Bounding an observable with 2-RDM conditions: 6 electrons in 6 orbitals of uracil with its O1–C2 bond stretched to 1.95 Å

Uracil (C₄H₄N₂O₂, SMILES O=c1cc[nH]c(=O)[nH]1, with its heavy atoms numbered from the left), with its O1–C2 bond stretched from 1.21 to 1.95 Å. Bond lengths in Å: C3–C4 1.34. We keep 6 electrons in 6 localized RHF/6-31G orbitals, and freeze the other 52. Filled in the mean field: 1 = σ(O1–C2), 2 = π(C3–C4), 3 = p(O1). Empty: 4 = p(C2), 5 = π*(C3–C4), 6 = σ*(O1–C2).

H = Σ h_pq E_pq + ½ Σ (pq|rs)(E_pq E_rs − δ_qr E_ps), where E_pq = a_p†a_q + b_p†b_q, and a and b annihilate up and down electrons. Our bounds are for this finite model, defined by these rounded integrals, with h_pq = h_qp, (pq|rs) = (qp|rs) = (rs|pq) and all others zero. Repulsion integrals under 3 were replaced by their mean field. All energies are in millihartree.
h11 = −2407, h22 = −1700, h33 = −2280, h44 = −1763, h55 = −1218, h66 = −2229, h16 = −122, h23 = −25, h24 = −138, h25 = −153, h34 = 39, h35 = 19, h45 = −28
(11|11) = 602, (11|22) = 245, (11|33) = 398, (11|44) = 464, (11|55) = 201, (11|66) = 489, (22|22) = 429, (22|33) = 161, (22|44) = 308, (22|55) = 424, (22|66) = 191, (33|33) = 755, (33|44) = 252, (33|55) = 140, (33|66) = 635, (44|44) = 526, (44|55) = 260, (44|66) = 329, (55|55) = 487, (55|66) = 162, (66|66) = 683
(12|12) = 5, (13|13) = 12, (14|14) = 50, (16|16) = 137, (24|24) = 46, (25|25) = 114, (34|34) = 14, (36|36) = 32, (45|45) = 15, (46|46) = 15
(11|16) = −79, (11|23) = 10, (11|24) = 72, (11|25) = 40, (11|34) = 8, (11|35) = −5, (11|45) = −9, (22|16) = −43, (22|23) = −5, (22|24) = −47, (22|25) = 29, (22|34) = 16, (22|35) = 3, (22|45) = −27, (33|16) = 152, (33|24) = 27, (33|25) = 22, (33|34) = −72, (33|35) = −14, (33|45) = −3, (44|16) = −111, (44|23) = 9, (44|24) = 70, (44|25) = 50, (44|34) = 29, (44|45) = −12, (55|16) = −32, (55|23) = −8, (55|24) = −58, (55|25) = −37, (55|34) = 13, (55|35) = 7, (55|45) = −10, (66|16) = 113, (66|23) = 4, (66|24) = 43, (66|25) = 28, (66|34) = −46, (66|35) = −11, (66|45) = −5
(12|13) = 3, (12|14) = 15, (12|46) = −8, (13|14) = 11, (13|36) = 16, (13|46) = −7, (14|26) = −7, (14|36) = −3, (14|46) = −26, (16|23) = −4, (16|24) = −23, (16|25) = −9, (16|34) = −35, (16|35) = −4, (16|45) = 3, (23|24) = 5, (24|25) = −4, (24|34) = 5, (24|45) = 10, (25|35) = −5, (25|45) = −35, (26|46) = 4, (36|46) = −4

We want two-sided bounds on A = E61, the one-electron density matrix element between σ(O1–C2) and σ*(O1–C2), in the lowest singlet. Which conditions matter for it? The variational 2-RDM (two-electron reduced density matrix) lower bound, or bootstrap, is a semidefinite program. Its unknowns are the one- and two-body moments (expectation values), and it minimizes ⟨H⟩ under conditions that the true state meets. The moments that it finds, the minimizer, need not be those of any state. They can be taken real, and averaged over spin rotations and the changes of orbitals' signs that leave H unchanged. We start with the sum rules ⟨N⟩ = 6, ⟨E_pq N⟩ = 6⟨E_pq⟩ and ⟨S²⟩ = 0, and with ⟨O†O⟩ ≥ 0 for every O that removes two electrons (the P condition), adds two (Q) or moves one (G). To bound A, we minimize ⟨A⟩ or ⟨−A⟩ instead, with the ceiling ⟨H⟩ ≤ −7868.74, which is just above the energy of multireference CISD (up to two electrons moved from 222000 or 221100). We build several such CI states with the help of the exact eigenvector, and pick one with a small error. At each step we try further conditions, going on to larger ones, up to a limit, if none gains much. We shortlist them by their results, and from that list keep the cheapest that narrows the range at least nine tenths as much as the best. Tables also give the gain in the energy bound.

For orbital 1, say, n1 = E11, m1 = 2 − n1, S1 is its spin, and z1, s1 and d1 project on zero, single and double occupation. A configuration lists the number of electrons in each orbital. We compare with a trial state, here the lowest singlet eigenvector, at −7873.991. Its main configurations, with their weights rounded down, are 222000 73.6%, 221100 9.1%, 121101 8.4%, 202020 1.6%, 022002 1.2%, 221010 1.2%. Numbers are computed in floating point unless they are called proved. Proved bounds are rounded outwards. Unproved energies and gains can be off by 1 in their last digit, as we round them so that they add up. Working uses the printed numbers, an expectation value given without working uses the unrounded moments, and a 0 may be a small number rounded.

The trial state has ⟨A⟩ = 0.2312. Adding λA to H, made Hermitian, would change its energy by λ⟨A⟩ − ½χλ² to second order, with χ = 2.4 per hartree. So actual states with a small extra energy g can shift ⟨A⟩ by about √(2χg). P, Q and G bound the energy by −7893.352, which is g = 24.612 below the ceiling, and that suggests a range of ±0.3437. Diagonalizing H + λA for all λ shows that actual singlet states within that g shift it by −0.3489 and +0.3234 at most.

Step 1. The range is −0.0801 to 0.5421, a width of 0.6222. We always look at the end that is further from the trial state's value. Here that is the lower end, the minimizer of ⟨A⟩. We show a few of the moments, rounded, in units of 10⁻³. We mostly pick ones that differ a lot from the trial state's, or that A or a test below depends on.
moment | meaning | trial state | minimizer
m1 | holes in σ(O1–C2) | 145 | 91
n4 | electrons in p(C2) | 197 | 86
z1 | σ(O1–C2) empty | 18 | 31
S1·S6 | spin correlation of σ(O1–C2) and σ*(O1–C2) | −70 | −24
S3·S4 | spin correlation of p(O1) and p(C2) | −126 | −45
E61 | an electron from σ(O1–C2) to σ*(O1–C2) | 231 | −80
E41² | a pair from σ(O1–C2) to p(C2) | −81 | −188
Against the trial state, the minimizer changes the terms of H that move no electrons by −66.61. Among the others, it saves most on moving a pair from σ(O1–C2) to p(C2) (−5.37), then a pair from σ(O1–C2) to σ*(O1–C2) (−5.04), then a pair from π(C3–C4) to p(C2) (−3.51).
With K = n4 + n5 + n6 electrons excited, ⟨K(K − 1)⟩/⟨K⟩ would be 1 for double excitations alone. It is 0.84 in the trial state and 2.25 in the minimizer, whose excitations come in larger bunches.

In the first two steps we search separately for broken equations ⟨[H, E_pq]⟩ = 0, and may reserve a numbered test for one of them, even if other kinds of test promise more. To find the other numbered tests, we scan thousands of simple inequalities at the minimizer, and pick a few that it breaks, favouring short ones with a large estimated gain.

(1) An eigenstate's energy doesn't change to first order when σ(O1–C2) is rotated into σ*(O1–C2), so ⟨[H, E61]⟩ = 0. We write out the commutator's largest terms, with the moments as plain numbers, and add the others last.
⟨[H, E61]⟩ = ⟨690 E61 + 192 E61² − 288 m3 + 144 m3n6 − 54 E61E43 − 196 n4 − 130 E43 + …⟩ = 690(−0.0801) + 192(−0.2704) − 288(0.1117) + 144(0.143) − 54(0.3347) − 196(0.0857) − 130(0.1238) + 34.79 ≈ −134.94, which is impossible.

(2) W = 2 S1·S6 + S1·S3 vanishes unless σ(O1–C2) has an unpaired electron. If only orbital 6 has one too, W ≥ −3/2, and if only 3 has, W ≥ −¾. If both have, W is ¾ in the quartet and −¾ ± ½√3 in the doublets. So, rounding down, W ≥ −(13/8) s1.
⟨(13/8) s1 + 2 S1·S6 + S1·S3⟩ = (13/8)(29) + 2(−24) + (−14) ≈ −14.9, which is impossible. The trial state gives 4.8.

(3) An orbital that is empty or doubly occupied acts as a spin ½ (Anderson's pseudospin), which adding a pair flips. W = ¼[(n1 − 1)(n3 − 1) + (E13² + E31²)] is a product of the pseudospins of σ(O1–C2) and p(O1). It is ¼ or −¾ if neither is singly occupied, and otherwise 0. So W ≤ ¼(1 − s3).
⟨¼(1 − s3) − W⟩ = ⟨¼ m1 + ½ z3 − ¼ m1m3 − ½ E31²⟩ = ¼(91) + ½(14) − ¼(98) − ½(31) = −10.25, which is impossible. The trial state gives 4.1.

Erdahl's T1 condition is ⟨O†O + OO†⟩ ≥ 0 for any sum O of products of three annihilators. The three-body terms cancel. T2 is like T1, but for products of a creator followed by two annihilators. T2′ extends T2 by letting each of its two squares add its own single annihilators, on any of the same orbitals, to O. Braces limit O to some orbitals. Three sets in braces give the orbitals for each of O's three factors. We can ask that a few orbitals have a positive reduced density matrix, with only the electron numbers and spins that the other orbitals can complete. Its higher moments are new unknowns, shared with any other condition on those orbitals. The Brillouin conditions are ⟨[H, E_pq]⟩ = 0, which holds in any eigenstate.
A condition's cost is its number of Lagrange multipliers: one for an equation or inequality, and r(r + 1)/2 for each spin block with r rows, which makes 2034 for P, Q and G.
To search for good orbitals for a type of condition, we estimate the gains of many choices for the end that we look at, solve with up to three of the most promising, and list the best for that end. Other candidates may just take the orbitals of a numbered test. In all we solve with 16 conditions, and list 10. From a long list like this one we also drop some at random, but never the best of all for that end.
condition | cost | energy gain | least ⟨A⟩ | greatest ⟨A⟩ | width
(1) alone | 1 | 0.000 | 0.0326 | 0.4927 | 0.4601
density matrix of {1,3} | 15 | 0.883 | −0.0733 | 0.5421 | 0.6154
Brillouin conditions | 15 | 0.000 | 0.0569 | 0.4791 | 0.4222
(3) for every choice of orbitals | 30 | 0.874 | −0.0733 | 0.5421 | 0.6154
density matrix of {1,3,6} | 105 | 7.002 | −0.0404 | 0.5201 | 0.5605
T2′ on {1,3}†{4}{1,3} | 115 | 0.018 | −0.0755 | 0.5421 | 0.6176
(2) for every choice of orbitals | 120 | 0.815 | −0.0755 | 0.5390 | 0.6145
T1 on {1,3}{1,6}{3,4,6} | 130 | 5.158 | −0.0505 | 0.5233 | 0.5738
T1 on {1,3,4,6} | 220 | 6.231 | −0.0377 | 0.5187 | 0.5564
density matrices of {1,3,4}, {1,3,6} and {1,4,6} | 315 | 8.809 | −0.0203 | 0.5085 | 0.5288
The Brillouin conditions close 0% of the energy gap, but 32% of the range. We keep the Brillouin conditions.

Step 2. We look at the upper end, the minimizer of ⟨−A⟩. The unit is now 10⁻⁴.
moment | meaning | trial state | minimizer
m3 | holes in p(O1) | 2251 | 6446
m1n6 | holes in σ(O1–C2) times electrons in σ*(O1–C2) | 1736 | 3305
m3n6 | holes in p(O1) times electrons in σ*(O1–C2) | 1292 | 2618
S3·S4 | spin correlation of p(O1) and p(C2) | −1263 | −3396
E61 | an electron from σ(O1–C2) to σ*(O1–C2) | 2312 | 4791

(4) An odd number of electrons in σ(O1–C2), p(O1) and σ*(O1–C2) leaves a net spin. With Y = m1 + m3 − n6 − 1 and T = S1 + S3 + S6, Y + 2Tz is odd, so its square is at least 1, and averaging over rotations gives 3Y² + 4T² ≥ 3.
⟨Y²⟩ = ⟨1 − m1 − m3 + 3 n6 + 2 z1 + 2 z3 + 2 d6 + 2 m1m3 − 2 m1n6 − 2 m3n6⟩ = 10000 − 2777 − 6446 + 3(3000) + 2(176) + 2(172) + 2(280) + 2(2276) − 2(3305) − 2(2618) = 3739
⟨T²⟩ = ⟨¾ s1 + ¾ s3 + ¾ s6 + 2 S1·S3 + 2 S1·S6 + 2 S3·S6⟩ = ¾(2426) + ¾(6103) + ¾(2440) + 2(−735) + 2(−1666) + 2(418) ≈ 4261
⟨3Y² + 4T² − 3⟩ = 3(3739) + 4(4261) − 30000 = −1739, which is impossible. The trial state gives 45.

(5) X = n6 − m1, the electrons in σ(O1–C2) and σ*(O1–C2) less 2, takes integer values, so X² ≥ X.
⟨X⟩ = ⟨n6 − m1⟩ = 3000 − 2777 = 223
⟨X²⟩ = ⟨m1 + n6 + 2 z1 + 2 d6 − 2 m1n6⟩ = 2777 + 3000 + 2(176) + 2(280) − 2(3305) = 79
⟨½X(X − 1)⟩ = ½(79) − ½(223) = −72, which is impossible. The trial state gives 126.

Doublet or quartet limits O to that spin. Three-positivity is ⟨O†O⟩ ≥ 0 for every O with terms of degree one and three, with the three-body moments as new unknowns. A triangle inequality says that the probabilities of an occupation pattern on three spin orbitals and of its opposite have a nonnegative sum.
We solve with 24 conditions, and list 10.
condition | cost | energy gain | least ⟨A⟩ | greatest ⟨A⟩ | width
(4) alone | 1 | 1.096 | 0.0571 | 0.4735 | 0.4164
(5) alone | 1 | 0.000 | 0.0569 | 0.4772 | 0.4203
(5) for every choice of orbitals | 15 | 0.000 | 0.0569 | 0.4772 | 0.4203
density matrix of {1,3,6} | 105 | 7.603 | 0.0848 | 0.4629 | 0.3781
quartet T2 on {2,3,5}†{2,4,5}{3,4,5} | 171 | 2.038 | 0.0596 | 0.4649 | 0.4053
density matrices of {1,3,6}, {1,4,6}, {2,3,5} and {2,4,5} | 420 | 11.575 | 0.1081 | 0.4421 | 0.3340
all triangle inequalities | 440 | 2.201 | 0.0588 | 0.4699 | 0.4111
T1 on {1,2,5}{1,5,6}{2,4,5,6} | 650 | 5.270 | 0.0694 | 0.4609 | 0.3915
T1 on {1,2,3,4,5} | 875 | 6.621 | 0.0678 | 0.4464 | 0.3786
three-positivity on {2,4,5} | 1094 | 4.729 | 0.0664 | 0.4621 | 0.3957
We keep the density matrices of {1,3,6}, {1,4,6}, {2,3,5} and {2,4,5}.

Step 3. We look at the upper end, the minimizer of ⟨−A⟩. The unit is now 10⁻³.
moment | meaning | trial state | minimizer
m3 | holes in p(O1) | 225 | 563
n4 | electrons in p(C2) | 197 | 477
S3·S4 | spin correlation of p(O1) and p(C2) | −126 | −315
E54 | an electron from p(C2) to π*(C3–C4) | 65 | 188
E61 | an electron from σ(O1–C2) to σ*(O1–C2) | 231 | 442

We solve with 22 conditions, and list 10.
condition | cost | energy gain | least ⟨A⟩ | greatest ⟨A⟩ | width
density matrix of {3,4,5} | 105 | 0.031 | 0.1082 | 0.4407 | 0.3325
T1 on {1,3,4,6} | 220 | 0.869 | 0.1098 | 0.4348 | 0.3250
quartet T2 on {1,3,4,6} | 300 | 0.716 | 0.1099 | 0.4377 | 0.3278
all triangle inequalities | 440 | 0.000 | 0.1081 | 0.4421 | 0.3340
T1 on {1,2,3}{3,4,6}{1,3,4,6} | 616 | 1.351 | 0.1119 | 0.4288 | 0.3169
density matrix of {1,3,4,6} | 860 | 3.371 | 0.1173 | 0.4033 | 0.2860
T1 on {1,2,3,4,6} | 875 | 1.837 | 0.1139 | 0.4268 | 0.3129
all of T1 | 2695 | 3.544 | 0.1212 | 0.4117 | 0.2905
quartet T2 | 4095 | 2.978 | 0.1190 | 0.4160 | 0.2970
T2′ on {1,3,4,5,6}†{1,3,4,6}{1,2,3,4,6} | 10053 | 3.924 | 0.1218 | 0.4020 | 0.2802
We keep T2′ on {1,3,4,5,6}†{1,3,4,6}{1,2,3,4,6}.

In one more step we solve with 21 conditions, but the one that we would keep narrows the range by only 4%. We stop without it.

For comparison, we add whole conditions to P, Q and G in place of ours.
condition | cost | energy gap | width | width with the Brillouin conditions too
all of T1 | 2695 | 6.435 | 0.4507 | 0.3077
all of T2′ | 30201 | 2.308 | 0.3705 | 0.2534

For the conditions that we kept, the Lagrange multipliers write A and −A as constants plus terms with nonnegative expectation values (sum-of-squares certificates, too long to print). Rounding them and the trial state, checking in exact arithmetic and rounding the result outwards proves 0.1217 ≤ ⟨A⟩ ≤ 0.4021.